Cm⁵⁹⁺ with a weaker or stronger exclusion principle

Cm⁵⁹⁺ (rubidium-like curium) has 37 electrons and a fixed nucleus, with H = Σᵢ(−½∇ᵢ² − 96/rᵢ) + W (continuum, nonrelativistic, atomic units), where W sums 1/rᵢⱼ over 666 pairs. Suppose that the electrons were fermions with g spin states: g = 2 is the real case, and g = 37 has the same lowest energy as bosons. Bound the lowest energy E(g) for g = 1, 2, 4, 6, 8 and 37.

Bounds on energies and on their ratios are rounded outwards (lower ones down, upper ones up). Gaps and percentages come from the printed numbers.

Without W, shell n holds gn² particles at −4608/n²:

g | shell populations | Σ 1/(2n²) | E(g) ≥
1 | 1, 4, 9, 16, 7 | 107/50 | −19723
2 | 2, 8, 18, 9 | 105/32 | −30240
4 | 4, 16, 17 | 89/18 | −45568
6 | 6, 24, 7 | 115/18 | −58880
8 | 8, 29 | 61/8 | −70272
37 | 37 | 37/2 | −170496

Smearing the 37 electrons to Gaussians of width s lowers their repulsion, and their difference from a screening charge (charges q shaped like exp(−r²/a²)) has a positive Coulomb energy. Dropping that square gives Onsager's inequality W ≥ Σᵢu(rᵢ) − D, with u(r) = maxₛ[Σq erf(r/√(a² + s²))/r − 1/(√(2π)s)] and D = ΣΣqq′/√(π(a² + a′²)). That leaves independent electrons, whose lowest levels we add up. This holds for every g, with g(2l + 1) places in each level of −½∇² − 96/r + u.

For g = 1, (q, a) = (1.7, 0.024), (6.2, 0.069), (16.9, 0.18), (12.1, 0.38) gives D ≤ 2840.56 and, per electron, the lower bounds 1s −4335.08, 2s −926.18, 2p³ −916.06, 3s −342.59, 3p³ −336.55, 3d⁵ −324.67, 4s −165.75, 4p³ −162.36, 4d⁵ −155.82, 4f⁷ −146.74, 5s −96.33, 5p³ −94.48, 5d³ −90.96, so E(1) ≥ −14096.79 − 2840.56 ≥ −16938. Hartree–Fock for 1s 2s 2p³ 3s 3p³ 3d⁵ 4s 4p³ 4d⁵ 4f⁷ 5s 5p³ 5d³ gives E(1) ≤ −16792.

For g = 2, (q, a) = (1.6, 0.015), (5.7, 0.041), (17.5, 0.11), (12.2, 0.26) gives D ≤ 4438.44 (the unrounded sum of self-energies near 68.1, 316, 1111, 228 and cross terms near 236, 285, 84.6, 959, 298, 853) and, per electron, the lower bounds 1s² −4191.74, 2s² −843.15, 2p⁶ −823.15, 3s² −304.68, 3p⁶ −294.99, 3d¹⁰ −276.91, 4s² −150.70, 4p⁶ −146.19, 4d −138.09, so E(2) ≥ −21473.71 − 4438.44 ≥ −25913. Hartree–Fock for [Kr] 4d gives E(2) ≤ −25605.

For g = 4, (q, a) = (2.8, 0.012), (11.3, 0.04), (8.8, 0.093), (14.1, 0.16) gives D ≤ 6746.12 and, per electron, the lower bounds 1s⁴ −3996.65, 2s⁴ −760.67, 2p¹² −726.33, 3s⁴ −276.61, 3p¹² −263.75, 3d −242.77, so E(4) ≥ −32259.45 − 6746.12 ≥ −39006. Hartree–Fock for 1s⁴ 2s⁴ 2p¹² 3s⁴ 3p¹² 3d gives E(4) ≤ −38437.

For g = 6, (q, a) = (2.4, 0.0094), (4, 0.02), (20.4, 0.053), (10, 0.14) gives D ≤ 9172.90 and, per electron, the lower bounds 1s⁶ −3835.28, 2s⁶ −697.72, 2p¹⁸ −652.48, 3s⁶ −261.27, 3p −246.43, so E(6) ≥ −40756.69 − 9172.90 ≥ −49930. Hartree–Fock for 1s⁶ 2s⁶ 2p¹⁸ 3s⁶ 3p gives E(6) ≤ −49106.

For g = 8, (q, a) = (2.1, 0.008), (4.9, 0.016), (17.1, 0.047), (12.9, 0.078) gives D ≤ 11573.93 and, per electron, the lower bounds 1s⁸ −3701.63, 2s⁸ −649.54, 2p²¹ −596.90, so E(8) ≥ −47344.26 − 11573.93 ≥ −58919. Hartree–Fock for 1s⁸ 2s⁸ 2p²¹ gives E(8) ≤ −57862.

For g = 37, (q, a) = (4.1, 0.0062), (20.1, 0.013), (12.8, 0.026) gives D ≤ 34652.60 (the unrounded sum of self-energies near 1082, 12398, 2514 and cross terms near 6456, 2215, 9987) and, per electron, the lower bounds 1s³⁷ −2758.79, so E(37) ≥ −102075.23 − 34652.60 ≥ −136728. Hartree–Fock for 1s³⁷ gives E(37) ≤ −133208. By hand, 37 copies of exp(−ζr) with ζ = 96 − 5 × 36/16 = 84.75 give −37ζ²/2 ≤ −132877.

Each gap, split by evaluating the steps in the determinant, against its exchange and self-interaction energy X (uncertified):

g | gap | gap/upper bound's size | smearing loss | dropped square | the rest | X | gap/X
1 | 146 | 0.87% | 54 | 90 | 2 | 261 | 0.56
2 | 308 | 1.2% | 136 | 169 | 3 | 327 | 0.94
4 | 569 | 1.5% | 259 | 306 | 4 | 406 | 1.4
6 | 824 | 1.7% | 371 | 448 | 5 | 479 | 1.7
8 | 1057 | 1.8% | 472 | 578 | 7 | 546 | 1.9
37 | 3520 | 2.6% | 1435 | 2063 | 22 | 961 | 3.7

Thomas–Fermi theory would make E proportional to g^(2/3), which ratios of the bounds can test.

g | (g/2)^(2/3) | E(g)/E(2), certified | that scaling is
1 | 0.630 | 0.648 to 0.662 | too small
4 | 1.587 | 1.483 to 1.524 | too large
6 | 2.080 | 1.895 to 1.951 | too large
8 | 2.520 | 2.232 to 2.302 | too large
37 | 6.995 | 5.140 to 5.340 | too large

So the exclusion principle costs Cm⁵⁹⁺ between 107295 and 111123 hartree.